Li²⁺ in a narrow cone: hypervirial bounds

In atomic units, H = −½∇² − 3/r acts in the 3D continuum region r < 1, cos θ > √(3/5), with ψ = 0 at r = 1 and ψ = 0 on the cone. Use moments of the density to locate E, the lowest level with the angular factor 5cos³θ − 3cos θ, and its force on the wall at r = R = 1, meaning −∂E/∂R at fixed potential. Levels are counted within that sector.

Bounds, including intermediate ones, are rounded outwards (lower ones down, upper ones up), and the e at which the search starts is rounded down. Gaps come from the printed numbers.

With r = x and e = 2E, u = r × (radial function) obeys −u″ + Qu = eu, where Q = 12/x² − 6/x. Let ∫u² dx = 1 and w = u′(1)². For g(0) = 0, the commutator with g∂ + ∂g gives ⟨Dg⟩ = g(1)w, where Dg = ½g‴ + 2(e − Q)g′ − Q′g. So
  g = x: w = 2e + 6⟨1/x⟩
  g = x²: w = 4e⟨x⟩ − 24⟨1/x⟩ + 18
  g = x³: w = 6e⟨x²⟩ − 45 + 30⟨x⟩
  g = x⁴: w = 8e⟨x³⟩ − 60⟨x⟩ + 42⟨x²⟩
  g = x⁵: w = 10e⟨x⁴⟩ − 66⟨x²⟩ + 54⟨x³⟩
  g = x⁶: w = 12e⟨x⁵⟩ − 60⟨x³⟩ + 66⟨x⁴⟩
  g = x⁷: w = 14e⟨x⁶⟩ − 39⟨x⁴⟩ + 78⟨x⁵⟩
  g = x⁸: w = 16e⟨x⁷⟩ + 90⟨x⁶⟩
If Dg > 0 inside and g(1) ≤ 0, the two sides have opposite signs, so no level has that e. Dg is linear in e, so checking two energies excludes all between. The windows below are placed knowing the levels, from local-energy bounds.

Removing the wall at r = 1 lowers every level, to the Coulomb level n = 3 + 1 = 4, so E ≥ −3²/(2·4²) ≥ −0.2813. The search therefore starts at e = −1.

g = 4x − 9x² + 5x³ has g(1) = 0 and
  x·Dg = e(8x − 36x² + 30x³) + 240 − 387x + 150x².
At e = −1 that is 240 − 395x + 186x² − 30x³, whose coefficients of x^j(1 − x)^(3 − j) are 240, 325, 116, 1.
At e = 19 that is 240 − 235x − 534x² + 570x³, which stays above 2 on 0 < x < 1, coming closest near x = 0.80.
This excludes −1 ≤ e ≤ 19.

g = 3x − 23x² + 74x³ − 115x⁴ + 84x⁵ − 23x⁶ has g(1) = 0 and
  x·Dg = e(6x − 92x² + 444x³ − 920x⁴ + 840x⁵ − 276x⁶) + 570 − 3744x + 9120x² − 10374x³ + 5916x⁴ − 1518x⁵.
At e = 19 that is 570 − 3630x + 7372x² − 1938x³ − 11564x⁴ + 14442x⁵ − 5244x⁶, which stays above 1.4 on 0 < x < 1, coming closest near x = 0.46.
At e = 32 that is 570 − 3552x + 6176x² + 3834x³ − 23524x⁴ + 25362x⁵ − 8832x⁶, which stays above 0.29 on 0 < x < 1, coming closest near x = 0.71.
This excludes 19 ≤ e ≤ 32.

g = 6x − 78x² + 437x³ − 1323x⁴ + 2293x⁵ − 2263x⁶ + 1180x⁷ − 252x⁸ has g(1) = 0 and
  x·Dg = e(12x − 312x² + 2622x³ − 10584x⁴ + 22930x⁵ − 27156x⁶ + 16520x⁷ − 4032x⁸) + 1908 − 21069x + 92490x² − 206904x³ + 259602x⁴ − 195378x⁵ + 92040x⁶ − 22680x⁷.
At e = 54 that is 1908 − 20421x + 75642x² − 65316x³ − 311934x⁴ + 1042842x⁵ − 1374384x⁶ + 869400x⁷ − 217728x⁸, which stays above 0.36 on 0 < x < 1, coming closest near x = 0.59.
At e = 66 that is 1908 − 20277x + 71898x² − 33852x³ − 438942x⁴ + 1318002x⁵ − 1700256x⁶ + 1067640x⁷ − 266112x⁸, which stays above 0.69 on 0 < x < 1, coming closest near x = 0.85.
This excludes 54 ≤ e ≤ 66.

Local-energy bounds show that the lowest level is the only one between e = 32 and 54, with the next Δ ≈ 57.6 higher. For each degree of g, linear programs extend chains of excluded windows inwards from those two values until the steps become small, each aimed part of the way to the known level and checked exactly. On what is left, any g with g(1) = 1 puts w between the extremes of Dg.
degree | new windows | e ≥ | e ≤ | gap/Δ | w ≥ | w ≤ | seconds
4 | 0 | 32 | 54 | 0.38 | 72 | 119 | 0.06
6 | 2 | 34 | 54 | 0.35 | 77 | 118 | 0.1
8 | 10 | 37.1 | 41.7 | 0.080 | 83.5 | 92.6 | 0.3
10 | 12 | 39.45 | 40.27 | 0.014 | 88.1 | 89.8 | 0.4
12 | 15 | 39.600 | 39.689 | 0.0015 | 88.43 | 88.62 | 0.7
14 | 14 | 39.6638 | 39.6714 | 1.3e-4 | 88.565 | 88.581 | 0.9
16 | 14 | 39.66556 | 39.66592 | 6.3e-6 | 88.56883 | 88.56957 | 1
The best of these give 19.83278 ≤ E ≤ 19.83296, and the force w/(2R³) = w/2 lies between 44.28441 and 44.28479.

The eigenfunction has e ≈ 39.67, ⟨1/x⟩ ≈ 1.540, ⟨x⟩ ≈ 0.6777 and ⟨x²⟩ ≈ 0.4758 (uncertified), so the first relation reads w ≈ 79.34 + 9.24 ≈ 88.6.